Local energies of the spin-½ Heisenberg bond-alternating chain

Each cell n ∈ ℤ has spins aₙ and bₙ of length ½ (ħ = 1), and

H = Σₙ [−aₙ·bₙ + 2 bₙ·aₙ₊₁].

Bound the ground-state energy per cell, e, by Barta's inequality with Jastrow functions.

Bounds are rounded outwards (lower ones down, upper ones and ⟨H⟩ up), but a fraction's decimal after ≈ is rounded to the nearest. Gaps come from the printed bounds.

Turning a₁, b₁, a₃, b₃, … by π about z leaves no positive off-diagonal element. The ground state is then nonnegative, so for any ψ > 0, e is an average of the local energy Hψ/ψ per cell over configurations, and at least its minimum. A pattern lists the sites in the order a₁, b₁, a₂, … and repeats.

For ψ = 1 the local energy is 0.25 on ↑↑, −1.75 on ↑↓, −0.75 on ↑↑↑↓, −5/12 on ↑↑↑↑↑↓ and −13/12 on ↑↑↑↑↓↓, and a search of all patterns finds nothing lower than −1.75.

For ψ = Πₙ u^(2 aᶻₙbᶻₙ) v^(2 bᶻₙaᶻₙ₊₁), lowering aᶻₙ and raising bᶻₙ multiplies ψ by v^(−2bᶻₙ₋₁ + 2aᶻₙ₊₁); lowering bᶻₙ and raising aᶻₙ₊₁, by u^(−2aᶻₙ + 2bᶻₙ₊₁) (with the values before the move).

pattern | local energy | at u = 11/10, v = 7/15
↑↑ | 0.25 | 0.2500
↑↓ | −0.25 − 0.5v² − u² | −1.5689
↑↑↑↓ | −0.75 | −0.7500
↑↑↓↓ | −0.75 − u⁻² | −1.5764
↑↓↓↑ | 0.75 − 0.5v⁻² | −1.5459
↑↑↓↑↓↓ | −1.25 − (1/3)u⁻² − (1/6)v² | −1.5618

Each piece of the local energy depends on at most four consecutive spins, so a configuration is a path through overlapping words, and the lowest is a cycle. The table shows a few, including the lowest from a search of them all, the pattern ↑↑↓↓, so e ≥ −763/484 ≈ −1.5764.

A matrix-product state of bond dimension 16 gives e ≤ −1.541639. Each row below optimizes one factor for every product of z components of its type and of even degree. Distances count places in the order above. The factors printed above were simplified, so a row of the same type can do better. A gap is the distance to −1.541639 as a fraction of |e| ≈ 1.541639.

products | factors | e ≥ | gap | some lowest patterns | ⟨H⟩ in ψ | time
pairs, distance ≤ 1 | 2 | −1.573 | 2.0% | ↑↓, ↑↑↓↓, ↑↓↓↑ | −1.293 | 0.01 s
pairs, distance ≤ 2 | 4 | −1.573 | 2.0% | ↑↓, ↓↑, ↑↑↓↓ | −1.187 | 0.01 s
pairs, distance ≤ 3 | 6 | −1.553 | 0.74% | ↑↓, ↓↑, ↑↑↓↓ | −1.357 | 0.02 s
pairs, distance ≤ 4 | 8 | −1.5516 | 0.65% | ↑↓, ↓↑, ↑↑↓↓ | −1.396 | 0.03 s
pairs, distance ≤ 5 | 10 | −1.5516 | 0.65% | ↑↓, ↓↑, ↑↑↓↓ | −1.374 | 0.07 s
pairs, distance ≤ 6 | 12 | −1.5516 | 0.65% | ↑↓, ↓↑, ↑↑↓↓ | not computed | 0.2 s
degree ≤ 4, distance ≤ 3 | 8 | −1.5455 | 0.25% | ↑↑↓↓, ↑↑↑↓↓↓, ↑↑↓↓↓↑ | −1.348 | 0.03 s
degree ≤ 4, distance ≤ 4 | 16 | −1.5439 | 0.15% | ↓↑, ↑↑↓↓, ↑↑↑↓↓↓ | −1.501 | 0.07 s

So local energies and that state give −1.5439 ≤ e ≤ −1.541639. The lower bound comes from the optimized factors of the row “degree ≤ 4, distance ≤ 4”, by a separate certificate that is not printed. For comparison, locally translation-invariant density matrices on ten spins give e ≥ −1.541661 (0.6 s), a gap of 0.000022, which is 103 times narrower than the 0.002261 of local energies. Altogether, with those density matrices, −1.541661 ≤ e ≤ −1.541639.